Raising a 2-RDM bound without knowing the answer: 8 electrons in 8 orbitals of the molecule C=[SiH]O with its Si–O–H7 angle at 145°

The molecule CH₄OSi (SMILES C=[SiH]O), with its Si–O–H7 angle set to 145°. Bond lengths in Å: C–Si 1.75; Si–O 1.63; Si–H6 1.44. We keep 8 electrons in 8 localized RHF/def2-SVP orbitals, and freeze the other 24. Filled in the mean field: 1 = σ(Si–O), 2 = σ(C–Si), 3 = σ(Si–H6), 4 = π(C–Si). Empty: 5 = π*(C–Si), 6 = σ*(Si–O), 7 = σ*(Si–H6), 8 = σ*(C–Si).

H = Σ h_pq E_pq + ½ Σ (pq|rs)(E_pq E_rs − δ_qr E_ps), where E_pq = a_p†a_q + b_p†b_q, and a and b annihilate up and down electrons. Our bounds are for this finite model, defined by these rounded integrals, with h_pq = h_qp, (pq|rs) = (qp|rs) = (rs|pq) and all others zero. Repulsion integrals under 15 were replaced by their mean field. All energies are in millihartree.
h11 = −3456, h22 = −3159, h33 = −2749, h44 = −2436, h55 = −2331, h66 = −2281, h77 = −2154, h88 = −2328, h12 = −57, h13 = −91, h16 = 15, h17 = −7, h23 = −68, h26 = −40, h28 = −22, h36 = −44, h37 = −167, h38 = 89, h45 = 35, h67 = 23, h68 = 60, h78 = 90
(11|11) = 845, (11|22) = 268, (11|33) = 283, (11|44) = 231, (11|55) = 303, (11|66) = 500, (11|77) = 326, (11|88) = 305, (22|22) = 616, (22|33) = 263, (22|44) = 435, (22|55) = 379, (22|66) = 323, (22|77) = 288, (22|88) = 515, (33|33) = 598, (33|44) = 230, (33|55) = 289, (33|66) = 318, (33|77) = 519, (33|88) = 274, (44|44) = 399, (44|55) = 349, (44|66) = 268, (44|77) = 246, (44|88) = 395, (55|55) = 357, (55|66) = 311, (55|77) = 300, (55|88) = 370, (66|66) = 405, (66|77) = 334, (66|88) = 329, (77|77) = 496, (77|88) = 294, (88|88) = 477
(16|16) = 96, (24|24) = 59, (25|25) = 18, (26|26) = 19, (28|28) = 109, (35|35) = 20, (36|36) = 21, (37|37) = 117, (45|45) = 95, (48|48) = 24, (56|56) = 18, (57|57) = 23, (58|58) = 31, (67|67) = 30, (68|68) = 31
(11|16) = −154, (11|17) = −46, (11|18) = 42, (11|26) = 36, (11|28) = −43, (11|36) = 38, (11|37) = 43, (11|45) = −50, (11|67) = 73, (11|68) = −55, (11|78) = 30, (22|16) = 29, (22|18) = −21, (22|27) = −35, (22|28) = 74, (22|36) = −16, (22|37) = 44, (22|38) = −34, (22|45) = 55, (22|67) = −32, (33|16) = 21, (33|17) = 26, (33|26) = −16, (33|27) = 36, (33|28) = −38, (33|37) = −72, (33|38) = 23, (33|45) = −57, (33|68) = 35, (44|16) = 20, (44|27) = −18, (44|28) = 55, (44|37) = 32, (44|38) = −23, (44|45) = 69, (44|67) = −19, (55|28) = 20, (55|37) = 40, (55|45) = 18, (66|16) = −40, (66|28) = −38, (66|37) = 42, (66|45) = −41, (66|67) = 23, (66|68) = −19, (77|17) = 20, (77|27) = 27, (77|28) = −37, (77|37) = −63, (77|38) = 15, (77|45) = −52, (77|68) = 19, (88|16) = 18, (88|18) = −16, (88|27) = −23, (88|28) = 66, (88|37) = 41, (88|38) = −24, (88|45) = 46, (88|67) = −17
(16|17) = 26, (16|18) = −21, (16|67) = −19, (24|58) = 37, (25|48) = 20, (26|68) = −21, (27|45) = −15, (28|45) = 76, (35|57) = 19, (36|67) = 20

We want a good lower bound on the energy E of the lowest singlet, and will compare with a trial state only at the end. The variational 2-RDM (two-electron reduced density matrix) lower bound, or bootstrap, is a semidefinite program. Its unknowns are the one- and two-body moments (expectation values), and it minimizes ⟨H⟩ under conditions that the true state meets. The moments that it finds, the minimizer, need not be those of any state. They can be taken real, and averaged over spin rotations and the changes of orbitals' signs that leave H unchanged. We start with the sum rules ⟨N⟩ = 8, ⟨E_pq N⟩ = 8⟨E_pq⟩ and ⟨S²⟩ = 0, and with ⟨O†O⟩ ≥ 0 for every O that removes two electrons (the P condition), adds two (Q) or moves one (G). At each step we try further conditions, going on to larger ones, up to a limit, if none gains much. We shortlist them by their results, and from that list keep the cheapest that gains at least two thirds as much as the best.

For orbital 1, say, α1 = a1†a1, β1 = b1†b1, α1′ = 1 − α1, n1 = E11, m1 = 2 − n1, S1 is its spin, and z1, s1 and d1 project on zero, single and double occupation. Numbers are computed in floating point unless they are called proved. Proved bounds are rounded outwards. Unproved energies and gains can be off by 1 in their last digit, as we round them so that they add up. Working uses the printed numbers, an expectation value given without working uses the unrounded moments, and a 0 may be a small number rounded.

Step 1. P, Q and G give −14481.029. We show a few of the moments, rounded, in units of 10⁻⁴.
moment | meaning | minimizer
m4 | holes in π(C–Si) | 832
n5 | electrons in π*(C–Si) | 819
m2 | holes in σ(C–Si) | 245
m4n5 | holes in π(C–Si) times electrons in π*(C–Si) | 1475
m2n8 | holes in σ(C–Si) times electrons in σ*(C–Si) | 363
m3n7 | holes in σ(Si–H6) times electrons in σ*(Si–H6) | 359
S4·S5 | spin correlation of π(C–Si) and π*(C–Si) | −87
S5·S8 | spin correlation of π*(C–Si) and σ*(C–Si) | −64
S2·S4 | spin correlation of σ(C–Si) and π(C–Si) | −63
E54² | a pair from π(C–Si) to π*(C–Si) | −3413
E82E54 | electrons from σ(C–Si) to σ*(C–Si) and from π(C–Si) to π*(C–Si) | −1892
E73² | a pair from σ(Si–H6) to σ*(Si–H6) | −1813

Erdahl's T1 condition is ⟨O†O + OO†⟩ ≥ 0 for any sum O of products of three annihilators. The three-body terms cancel. T2 is like T1, but for products of a creator followed by two annihilators. The negative eigenvalues of the whole T1 matrix, over spin orbitals, add up to −2900 in those units, with most weight on products of the orbitals 347 (6%), 248 (6%), 258 (5%) and 246 (5%). Those of T2 add up to −13316, led by 5†37 (2%), 5†47 (2%), 5†28 (2%) and 5†45 (2%).

To find the numbered tests, we scan thousands of simple inequalities at the minimizer, and pick a few that it breaks, favouring short ones with a large estimated gain.

(1) This tests the amplitude for moving two electrons from σ(C–Si) and π(C–Si) to π*(C–Si) and σ*(Si–H6) with the T2 operators u = E27a3, v = E54a3 and w = n5a3, writing (u,v) for ⟨u†v + vu†⟩.
(u,u) = ⟨m3 − ½ m2m3 + ½ m2n7 − ½ m3n7 − 2 S2·S7⟩ = 193 − ½(178) + ½(166) − ½(359) − 2(−13) = 33.5
(v,v) = ⟨2 − m3 − m4 − n5 + ½ m3m4 + ½ m3n5 + ½ m4n5 − 2 S4·S5⟩ = 20000 − 193 − 832 − 819 + ½(254) + ½(259) + ½(1475) − 2(−87) = 19324
(w,w) = ⟨n5 + 2 d5⟩ = 819 + 2(330) = 1479
(u,v) = ⟨E72E54⟩ = 1258
(u,w) = ⟨E72n5⟩ = −138
(v,w) = ⟨E54 + E54n5 − ½ E54m3⟩ = −495 + 151 − ½(17) = −352.5
For O = 16u − v + w, (O,O) = 256(33.5) + 19324 + 1479 − 32(1258) + 32(−138) − 2(−352.5) = −14588, which is impossible.

(2) The spin of π(C–Si) can couple to σ*(C–Si) only while that holds one electron, and S4·S8 is −¾ in a singlet and ¼ in a triplet. So S4·S8 ≤ ¼ s8.
⟨¼ s8 − S4·S8⟩ = ¼(112) − 42 = −14, which is impossible.

Braces limit O to some orbitals. Three sets in braces give the orbitals for each of O's three factors. Doublet or quartet limits O to that spin. We can ask that a few orbitals have a positive reduced density matrix, with only the electron numbers and spins that the other orbitals can complete. Its higher moments are new unknowns, shared with any other condition on those orbitals.
A condition's cost is its number of Lagrange multipliers: one for an equation or inequality, and r(r + 1)/2 for each spin block with r rows, which makes 6304 for P, Q and G. Its least eigenvalue is that of its matrix at the current minimizer, in the moments' units, with a row for each distinct product of operators. Its gain is the rise in the bound when we add it and solve again. A density matrix has a row for each allowed state. Higher moments are chosen to make the least eigenvalue as large as possible, even where kept conditions share them.
To search for good orbitals for a type of condition, we estimate the gains of many choices, solve with up to three of the most promising, and list the best. Other candidates may just take the orbitals of a numbered test. In all we solve with 12 conditions, and list 8.
condition | cost | least eigenvalue | gain
density matrix of {4,8} | 15 | −7.2 | 0.108
(2) for every choice of orbitals | 56 | – | 0.160
T2 on {2,5}†{3}{4,5,7} | 99 | −29 | 0.248
T2 on {1,2,3,6,8}†{3}{4,5} | 265 | −25 | 0.454
doublet T2 on {3,5,8}†{2,4}{5,8} | 300 | −28 | 0.530
density matrices of {1,7,8}, {2,7,8}, {3,4,8} and {3,5,8} | 420 | −3.5 | 1.199
T1 on {1,2,4,7,8} | 875 | −31 | 0.807
quartet T2 on {2,4,8}†{2,4,5,7,8}{3,4,5,7,8} | 1035 | −26 | 1.481
We keep the density matrices of {1,7,8}, {2,7,8}, {3,4,8} and {3,5,8}, and the bound rises to −14479.830.

Step 2. From here on we mostly pick moments that have changed a lot, or that a test below depends on.
moment | meaning | last minimizer | minimizer
m2n7 | holes in σ(C–Si) times electrons in σ*(Si–H6) | 166 | 100
n5n6 | electrons in π*(C–Si) times electrons in σ*(Si–O) | 116 | 107
n7n8 | electrons in σ*(Si–H6) times electrons in σ*(C–Si) | 143 | 79
E76m4 | an electron from σ*(Si–O) to σ*(Si–H6), times holes in π(C–Si) | −89 | −116
E52E84 | electrons from σ(C–Si) to π*(C–Si) and from π(C–Si) to σ*(C–Si) | −81 | 10

The negative eigenvalues of T1 add up to −2544, led by 347 (7%), 156 (6%), 246 (6%) and 158 (4%). Those of T2 add up to −11061, led by 5†37 (2%), 5†45 (2%), 5†47 (2%) and 4†15 (2%).

(3) This tests the amplitude for moving an electron from σ*(Si–O) to σ*(Si–H6) with the T2 operators u = b6†a4a6, v = b7†a4a6 and w = b7†a4a7.
(u,u) = ⟨α4α6β6′ + α4′α6′β6⟩ = ⟨½ n6 − d6 + ⅔ S4·S6⟩ = ½(89) − 40 + ⅔(−5) ≈ 1.2
(v,v) = ⟨α4α6β7′ + α4′α6′β7⟩ = ⟨½ n6 − ¼ m4n6 + ¼ m4n7 − ¼ n6n7 + ⅓ S4·S6 + ⅓ S4·S7 + ⅓ S6·S7⟩ = ½(89) − ¼(113) + ¼(212) − ¼(111) + ⅓(−5) + ⅓(1) + ⅓(−5) = 38.5
(w,w) = ⟨α4α7β7′ + α4′α7′β7⟩ = ⟨½ n7 − d7 + ⅔ S4·S7⟩ = ½(193) − 82 + ⅔(1) ≈ 15.2
(u,v) = ⟨b7†b6α4′ − b7†b6α6⟩ = ⟨−½ n6E76 + ⅓ E76m4 − ⅙ E74E46⟩ = −½(2) + ⅓(−116) − ⅙(−58) = −30
(u,w) = ⟨−a6†b7†b6a7⟩ = ⟨⅔ S6·S7⟩ = ⅔(−5) ≈ −3.3
(v,w) = ⟨a7†a6 − a7†a6α4′ − a7†a6β7⟩ = ⟨½ E76 − ½ E76n7 − ⅙ E76m4 − ⅙ E74E46⟩ = ½(−11) − ½(−12) − ⅙(−116) − ⅙(−58) = 29.5
For O = 2u + v − w, (O,O) = 4(1.2) + 38.5 + 15.2 + 4(−30) − 4(−3.3) − 2(29.5) ≈ −107, which is impossible.

(4) An odd number of electrons in σ(Si–O), π*(C–Si) and σ*(Si–O) leaves a net spin. With Y = m1 − n5 − n6 + 1 and T = S1 + S5 + S6, Y + 2Tz is odd, so its square is at least 1, and averaging over rotations gives 3Y² + 4T² ≥ 3.
⟨Y²⟩ = ⟨1 + 3 m1 − n5 − n6 + 2 z1 + 2 d5 + 2 d6 − 2 m1n5 − 2 m1n6 + 2 n5n6⟩ = 10000 + 3(76) − 784 − 89 + 2(35) + 2(325) + 2(40) − 2(142) − 2(139) + 2(107) = 9807
⟨T²⟩ = ⟨¾ s1 + ¾ s5 + ¾ s6 + 2 S1·S5 + 2 S1·S6 + 2 S5·S6⟩ = ¾(5) + ¾(134) + ¾(9) + 2(−2) + 2(−2) + 2(0) = 103
⟨3Y² + 4T² − 3⟩ = 3(9807) + 4(103) − 30000 = −167, which is impossible.

We solve with 14 conditions, and list 10.
condition | cost | least eigenvalue | gain
(4) alone | 1 | – | 0.028
T2 on {6,7}†{4}{6,7} | 46 | −25 | 0.093
density matrix of {4,6,7} | 105 | −2.2 | 0.101
T2 on {1,3,5,6,7}†{6}{2,4} | 265 | −17 | 0.178
density matrices of all pairs | 420 | −1.7 | 0.044
density matrices of {2,3,6}, {3,5,7}, {4,6,7} and {5,6,7} | 420 | −2.2 | 0.765
T1 on {2,4,5,7,8} | 875 | −28 | 0.857
quartet T2 on {2,4,8}†{2,4,5,7,8}{3,4,5,7,8} | 1035 | −21 | 0.673
doublet T2 on {2,3,4,5,7,8}†{2,4}{5,8} | 1176 | −25 | 0.447
T1 on {4,5}{1,2,8}{3,6,7,8} | 1334 | −28 | 0.755
We keep the density matrices of {2,3,6}, {3,5,7}, {4,6,7} and {5,6,7}, and the bound rises to −14479.065.

Step 3.
moment | meaning | last minimizer | minimizer
m2n5 | holes in σ(C–Si) times electrons in π*(C–Si) | 202 | 191
m4n7 | holes in π(C–Si) times electrons in σ*(Si–H6) | 212 | 85
n5n7 | electrons in π*(C–Si) times electrons in σ*(Si–H6) | 213 | 84
S1·S2 | spin correlation of σ(Si–O) and σ(C–Si) | 4 | 8
E54² | a pair from π(C–Si) to π*(C–Si) | −3361 | −3371

The negative eigenvalues of T1 add up to −1770, led by 248 (5%), 246 (5%), 158 (4%) and 157 (4%). Those of T2 add up to −7868, led by 4†15 (2%), 5†28 (2%), 5†45 (2%) and 2†15 (2%).

(5) This tests the amplitude for moving two electrons from π(C–Si) and π*(C–Si) to σ(C–Si) and σ*(C–Si) with the T2 operators u = b5†a2a8, v = b2†a2a4, w = b7†a4a7 and x = b5†a7a8.
(u,u) = ⟨α2β5′α8 + α2′β5α8′⟩ = ⟨½ n8 + ¼ m2n5 − ¼ m2n8 − ¼ n5n8 + ⅓ S2·S5 + ⅓ S2·S8 + ⅓ S5·S8⟩ = 6
(v,v) = ⟨α2β2′α4 + α2′β2α4′⟩ = ⟨½ m2 − z2 + ⅔ S2·S4⟩ = 24
(w,w) = ⟨α4α7β7′ + α4′α7′β7⟩ = ⟨½ n7 − d7 + ⅔ S4·S7⟩ = 15
(x,x) = ⟨β5′α7α8 + β5α7′α8′⟩ = ⟨½ n5 − ¼ n5n7 − ¼ n5n8 + ¼ n7n8 + ⅓ S5·S7 + ⅓ S5·S8 + ⅓ S7·S8⟩ = 318
(u,v) = ⟨−a8†b2†b5a4⟩ = ⟨−⅙ E24E85 − ⅓ E84E25⟩ = 23
(u,w) = 0
(u,x) = ⟨−a7†a2β5 + a7†a2α8⟩ = ⟨−⅓ E72n5 + ⅙ E72n8 − ⅙ E52E75 − ⅙ E82E78⟩ = 48
(v,w) = ⟨a2†b7†b2a7⟩ = ⟨−⅔ S2·S7⟩ = 10
(v,x) = 0
(w,x) = ⟨a8†b7†b5a4⟩ = ⟨⅙ E74E85 + ⅓ E84E75⟩ = −6
For O = 6u − 4v + 2w − x, (O,O) = 36(6) + 16(24) + 4(15) + 318 − 48(23) + 24(0) − 12(48) − 16(10) + 8(0) − 4(−6) = −838, which is impossible.

(6) W = S1·S6 − 3 S1·S2 vanishes unless σ(Si–O) has an unpaired electron. If only orbital 6 has one too, W ≥ −¾, and if only 2 has, W ≥ −¾. If both have, W is −½ in the quartet and ½ ± ½√13 in the doublets. So, rounding down, W ≥ −(11/8) s1.
⟨(11/8) s1 + S1·S6 − 3 S1·S2⟩ = (11/8)(7) + (−3) − 3(8) ≈ −17.4, which is impossible.

A triangle inequality says that the probabilities of an occupation pattern on three spin orbitals and of its opposite have a nonnegative sum.
We solve with 13 conditions, and list 9.
condition | cost | least eigenvalue | gain
density matrix of {1,2,6} | 105 | −0.93 | 0.114
T1 on {2,4,5,8} | 220 | −20 | 0.308
density matrices of {1,2,8}, {4,5,8} and {6,7,8} | 315 | −1.3 | 0.438
T2 on {2,5,7}†{2,7}{4,8} | 378 | −16 | 0.218
T2 on {1,2,5}†{2,5}{4,8} | 378 | −13 | 0.182
density matrices of all pairs | 420 | −3.1 | 0.062
quartet T2 on {2,3,4,7,8}†{2,5,8}{4,5,8} | 465 | −18 | 0.485
all triangle inequalities | 1120 | −3.4 | 0.011
doublet T2 on {2,5,7,8}†{2,4,5}{4,5,8} | 1596 | −30 | 0.481
We keep the density matrices of {1,2,8}, {4,5,8} and {6,7,8}, and the bound rises to −14478.627.

Step 4.
moment | meaning | last minimizer | minimizer
n8 | electrons in σ*(C–Si) | 243 | 240
m1m2 | holes in σ(Si–O) times holes in σ(C–Si) | 81 | 53
m2n5 | holes in σ(C–Si) times electrons in π*(C–Si) | 191 | 186
S1·S2 | spin correlation of σ(Si–O) and σ(C–Si) | 8 | 1
E52² | a pair from σ(C–Si) to π*(C–Si) | −278 | −338

The negative eigenvalues of T1 add up to −1520, led by 248 (6%), 158 (4%), 246 (4%) and 157 (4%). Those of T2 add up to −6685, led by 4†15 (3%), 5†28 (2%), 5†45 (2%) and 5†46 (2%).

(7) This tests the amplitude for moving two electrons from π(C–Si) and π*(C–Si) to σ(C–Si) and σ*(C–Si) with the T2 operators u = b5†a2a8, v = b2†a2a4, w = b5†a7a8 and x = b8†a2a5.
(u,u) = ⟨α2β5′α8 + α2′β5α8′⟩ = ⟨½ n8 + ¼ m2n5 − ¼ m2n8 − ¼ n5n8 + ⅓ S2·S5 + ⅓ S2·S8 + ⅓ S5·S8⟩ = 12
(v,v) = ⟨α2β2′α4 + α2′β2α4′⟩ = ⟨½ m2 − z2 + ⅔ S2·S4⟩ = 25
(w,w) = ⟨β5′α7α8 + β5α7′α8′⟩ = ⟨½ n5 − ¼ n5n7 − ¼ n5n8 + ¼ n7n8 + ⅓ S5·S7 + ⅓ S5·S8 + ⅓ S7·S8⟩ = 323
(x,x) = ⟨α2α5β8′ + α2′α5′β8⟩ = ⟨½ n5 − ¼ m2n5 + ¼ m2n8 − ¼ n5n8 + ⅓ S2·S5 + ⅓ S2·S8 + ⅓ S5·S8⟩ = 354
(u,v) = ⟨−a8†b2†b5a4⟩ = ⟨−⅙ E24E85 − ⅓ E84E25⟩ = 23
(u,w) = ⟨−a7†a2β5 + a7†a2α8⟩ = ⟨−⅓ E72n5 + ⅙ E72n8 − ⅙ E52E75 − ⅙ E82E78⟩ = 51
(u,x) = ⟨−a8†b8†b5a5⟩ = ⟨−½ E85²⟩ = −69
(v,w) = 0
(v,x) = ⟨−a4†b8†b2a5⟩ = ⟨−⅙ E42E85 − ⅓ E82E45⟩ = −80
(w,x) = 0
For O = 8u − 3v − w + x, (O,O) = 64(12) + 9(25) + 323 + 354 − 48(23) − 16(51) + 16(−69) + 6(0) − 6(−80) − 2(0) = −874, which is impossible.

We solve with 9 conditions, and list 6.
condition | cost | least eigenvalue | gain
(7) alone | 1 | – | 0.103
density matrices of all pairs | 420 | −0.68 | 0.001
quartet T2 on {2,3,4,7,8}†{2,5,8}{4,5,8} | 465 | −14 | 0.385
T1 on {4,5}{2,3,7,8}{2,3,7,8} | 606 | −22 | 0.674
T2 on {2,4,5}†{4,8}{2,7,8} | 681 | −15 | 0.312
T1 on {2,4,5,7,8} | 875 | −23 | 0.628
We keep T1 on {4,5}{2,3,7,8}{2,3,7,8}, and the bound rises to −14477.953.

Step 5.
moment | meaning | last minimizer | minimizer
m4 | holes in π(C–Si) | 792 | 779
z4 | π(C–Si) empty | 325 | 318
m4n7 | holes in π(C–Si) times electrons in σ*(Si–H6) | 90 | 67
m4n8 | holes in π(C–Si) times electrons in σ*(C–Si) | 226 | 185
E82 | an electron from σ(C–Si) to σ*(C–Si) | 159 | 153

The negative eigenvalues of T1 add up to −1149, led by 158 (6%), 246 (5%), 346 (4%) and 155 (4%). Those of T2 add up to −5289, led by 4†15 (3%), 5†46 (3%), 5†45 (2%) and 8†46 (2%).

(8) This tests the amplitude for moving a pair from π(C–Si) to π*(C–Si) with the T2 operators u = E14a4, v = E12a2, w = E14a5 and x = E15a5.
(u,u) = ⟨½ m1 + z4 − ½ m1m4⟩ = 288
(v,v) = ⟨½ m1 + z2 − ½ m1m2⟩ = 67
(w,w) = ⟨m4 − ½ m1m4 + ½ m1n5 − ½ m4n5 − 2 S1·S4⟩ = 87
(x,x) = ⟨1 − ½ m1 − n5 + d5 + ½ m1n5⟩ = 9572
(u,v) = ⟨½ E42²⟩ = 41
(u,w) = ⟨−½ E54m4 + ½ E54m1 − ½ E51E14⟩ = −77
(u,x) = ⟨½ E54²⟩ = −1687
(v,w) = ⟨½ E42E52⟩ = −2
(v,x) = ⟨½ E52²⟩ = −150
(w,x) = ⟨−½ E54 + ½ E54n5 + ½ E51E14⟩ = 332
For O = 6u − v + w + x, (O,O) = 36(288) + 67 + 87 + 9572 − 12(41) + 12(−77) + 12(−1687) − 2(−2) − 2(−150) + 2(332) = −598, which is impossible.

(9) This tests the amplitude for moving two electrons from π(C–Si) and π*(C–Si) to σ(C–Si) and σ*(C–Si) with the T2 operators u = b2†a4a5, v = b5†a5a8 and w = b5†a4a8.
(u,u) = ⟨β2′α4α5 + β2α4′α5′⟩ = ⟨½ m4 − ¼ m2m4 + ¼ m2n5 − ¼ m4n5 + ⅓ S2·S4 + ⅓ S2·S5 + ⅓ S4·S5⟩ = 7
(v,v) = ⟨α5β5′α8 + α5′β5α8′⟩ = ⟨½ n5 − d5 + ⅔ S5·S8⟩ = 36
(w,w) = ⟨α4β5′α8 + α4′β5α8′⟩ = ⟨½ n8 + ¼ m4n5 − ¼ m4n8 − ¼ n5n8 + ⅓ S4·S5 + ⅓ S4·S8 + ⅓ S5·S8⟩ = 341
(u,v) = ⟨a8†b2†b5a4⟩ = ⟨⅙ E24E85 + ⅓ E84E25⟩ = −19
(u,w) = ⟨−a5†b5†b2a8⟩ = ⟨−½ E52E58⟩ = 6
(v,w) = ⟨−a5†a4β5 + a5†a4α8⟩ = ⟨−½ E54n5 + ⅙ E54n8 − ⅙ E84E58⟩ = −68
For O = 9u + 6v + w, (O,O) = 81(7) + 36(36) + 341 + 108(−19) + 18(6) + 12(−68) = −556, which is impossible.

T2′ extends T2 by letting each of its two squares add its own single annihilators, on any of the same orbitals, to O.
We solve with 19 conditions, and list 12.
condition | cost | least eigenvalue | gain
(9) alone | 1 | – | 0.030
(8) with any coefficients | 10 | −15 | 0.025
density matrices of all pairs | 420 | 0.01 | 0.000
doublet T2 on {1,2,5,8}†{4,5,8}{4,5,8} | 666 | −21 | 0.145
quartet T2 on {2,5}†{2,3,4,5,8}{3,4,5,6,7,8} | 820 | −10 | 0.132
T1 on {2,4,5,7,8} | 875 | −12 | 0.189
T2 on {2,4,5,8} | 2380 | −19 | 0.232
T2 on {1,2,4,5,8}†{2,4,5}{4,5,8} | 2950 | −18 | 0.250
T1 on {2,3,4,5,6,7,8} | 6958 | −26 | 1.042
T2′ on {1,2,4,5,8}†{4,5,8}{1,2,4,5} | 7140 | −36 | 0.331
T1 on {2,3,4,8}{5,6,7,8}{1,2,3,4,7,8} | 7206 | −17 | 0.803
T2 on {1,2,3,4,5,6,8}†{4,5}{1,4,5,6,8} | 7553 | −31 | 0.293
We keep T1 on {2,3,4,5,6,7,8}, and the bound rises to −14476.911.

Step 6.
moment | meaning | last minimizer | minimizer
m1 | holes in σ(Si–O) | 72 | 68
m3 | holes in σ(Si–H6) | 182 | 171
m1m4 | holes in σ(Si–O) times holes in π(C–Si) | 131 | 69
m4n6 | holes in π(C–Si) times electrons in σ*(Si–O) | 136 | 70
E42E85 | electrons from σ(C–Si) to π(C–Si) and from π*(C–Si) to σ*(C–Si) | −425 | −435

The negative eigenvalues of T1 add up to −400, led by 137 (7%), 258 (7%), 156 (6%) and 168 (5%). Those of T2 add up to −2143, led by 5†45 (3%), 3†17 (2%), 4†15 (2%) and 3†16 (2%).

(10) This tests the amplitude for moving an electron from σ(Si–O) to σ(Si–H6) with the T2 operators u = b1†a1a3, v = b3†a1a3, w = b1†a3a7 and x = b3†a1a6.
(u,u) = ⟨α1β1′α3 + α1′β1α3′⟩ = ⟨½ m1 − z1 + ⅔ S1·S3⟩ = 3
(v,v) = ⟨α1α3β3′ + α1′α3′β3⟩ = ⟨½ m3 − z3 + ⅔ S1·S3⟩ = 4
(w,w) = ⟨β1′α3α7 + β1α3′α7′⟩ = ⟨½ m3 − ¼ m1m3 + ¼ m1n7 − ¼ m3n7 + ⅓ S1·S3 + ⅓ S1·S7 + ⅓ S3·S7⟩ = 11
(x,x) = ⟨α1β3′α6 + α1′β3α6′⟩ = ⟨½ m1 − ¼ m1m3 − ¼ m1n6 + ¼ m3n6 + ⅓ S1·S3 + ⅓ S1·S6 + ⅓ S3·S6⟩ = 4
(u,v) = ⟨−b3†b1 + b3†b1α1′ + b3†b1α3′⟩ = ⟨−½ E31 + ½ m3E31 + ½ E31m1⟩ = −4
(u,w) = ⟨−a7†a1β1′ + a7†a1α3′⟩ = ⟨−½ E71m1 + ⅙ E71m3 + ⅙ E73E31⟩ = 6
(u,x) = ⟨−a6†b1†b3a3⟩ = ⟨−½ E13E63⟩ = −1
(v,w) = ⟨a7†b3†b1a1⟩ = ⟨½ E31E71⟩ = −1
(v,x) = ⟨−a6†a3α1′ + a6†a3β3′⟩ = ⟨½ E63m3 − ⅙ E63m1 − ⅙ E61E13⟩ = −2
(w,x) = 0
For O = 3u + 2v − w + x, (O,O) = 9(3) + 4(4) + 11 + 4 + 12(−4) − 6(6) + 6(−1) − 4(−1) + 4(−2) − 2(0) = −36, which is impossible.

We solve with 14 conditions, and list 10.
condition | cost | least eigenvalue | gain
(10) with any coefficients | 10 | −2.6 | 0.013
T2 on {1,3}†{1,7}{3,6} | 172 | −2.6 | 0.013
density matrices of all pairs | 420 | −0.18 | 0.001
density matrix of {1,3,6,7} | 945 | −0.49 | 0.410
density matrices of {1,3,6,7} and {1,3,7,8} | 1890 | −0.50 | 0.561
quartet T2 on {1,3,6,7,8}†{1,3,6,7,8}{2,3,6,7,8} | 2850 | −13 | 0.461
T1 on {1,6,7}{1,2,3,5,6,8}{2,3,5,6,7,8} | 4774 | −11 | 0.450
T1 on {2,3,4,8}{5,6,7,8}{1,2,3,4,7,8} | 7206 | −10 | 0.145
quartet T2 on {1,3,6,7,8}†{1,3,4,5,6,7,8}{2,3,4,5,6,7,8} | 9870 | −13 | 0.516
all of T1 | 15792 | −13 | 0.711
We keep the density matrices of {1,3,6,7} and {1,3,7,8}, and the bound rises to −14476.350.

Step 7.
moment | meaning | last minimizer | minimizer
m1m3 | holes in σ(Si–O) times holes in σ(Si–H6) | 57 | 14
m1n7 | holes in σ(Si–O) times electrons in σ*(Si–H6) | 68 | 14
n6n7 | electrons in σ*(Si–O) times electrons in σ*(Si–H6) | 68 | 11
E21 | an electron from σ(Si–O) to σ(C–Si) | 17 | 21
E32 | an electron from σ(C–Si) to σ(Si–H6) | 28 | 31

The negative eigenvalues of T1 add up to −221, led by 258 (10%), 156 (9%), 155 (9%) and 158 (7%). Those of T2 add up to −1367, led by 5†45 (5%), 4†15 (4%), 5†46 (3%) and 4†45 (3%).

We solve with 5 conditions, and list 4.
condition | cost | least eigenvalue | gain
T1 on {1,2,3,5,6,7,8} | 6958 | −5.7 | 0.199
quartet T2 on {1,2,3,4,5,6}†{1,3,4,5,6,8}{2,3,4,5,6,8} | 8001 | −6.8 | 0.103
all of T1 | 15792 | −13 | 0.367
T2 on {1,2,3,4,5,6,8}†{1,2,4,5}{1,2,4,5,6,8} | 30051 | −25 | 0.257
We keep all of T1, and the bound rises to −14475.983.

We stop here, as the conditions' gains have become small next to their total so far.

How much is still missing? The bound has risen by 5.046, while the sum of T2's negative eigenvalues, in units of 10⁻⁴, has gone from −13316 to −537. But that sum can't see what T2 itself misses, so a small one doesn't mean a small gap. To know, we need an upper bound.
A configuration lists the number of electrons in each orbital. The upper bound comes from a trial state, here the lowest singlet eigenvector, at −14474.324. Its main configurations, with their weights rounded down, are 22220000 94.3%, 22202000 2.7%, 21211001 1.0%, 22020020 0.66%, 20220002 0.36%, 22211000 0.20%. So the gap was 6.705 and is now 1.659, with 75% of it closed.

These seven additions cost 26401. Leaving out each addition in turn would lose 0.018, 0.031, 0.044, 0.000, 0.000, 0.217 and 0.367. So T1 on {2,3,4,5,6,7,8}, for one, could now be dropped. For comparison, P, Q and G would leave 2.017 with all of T1 at a cost of 15792, or 0.126 with all of T2′ at a cost of 164856.

For the conditions that we kept, the Lagrange multipliers write H as a constant plus terms with nonnegative expectation values (a sum-of-squares certificate, too long to print). Rounding them and the trial state, checking in exact arithmetic and rounding the result outwards proves −14475.984 ≤ E ≤ −14474.323.
Evaluating the certificate in the trial state shows where the remaining gap is, rounded so as to add up: 0.043 in P, 0.070 in Q, 0.561 in G, 0.022 in the density matrices of {1,7,8}, {2,7,8}, {3,4,8} and {3,5,8}, 0.067 in the density matrices of {2,3,6}, {3,5,7}, {4,6,7} and {5,6,7}, 0.053 in the density matrices of {1,2,8}, {4,5,8} and {6,7,8}, 0.092 in the density matrices of {1,3,6,7} and {1,3,7,8} and 0.751 in all of T1. The other conditions have under 0.001 each.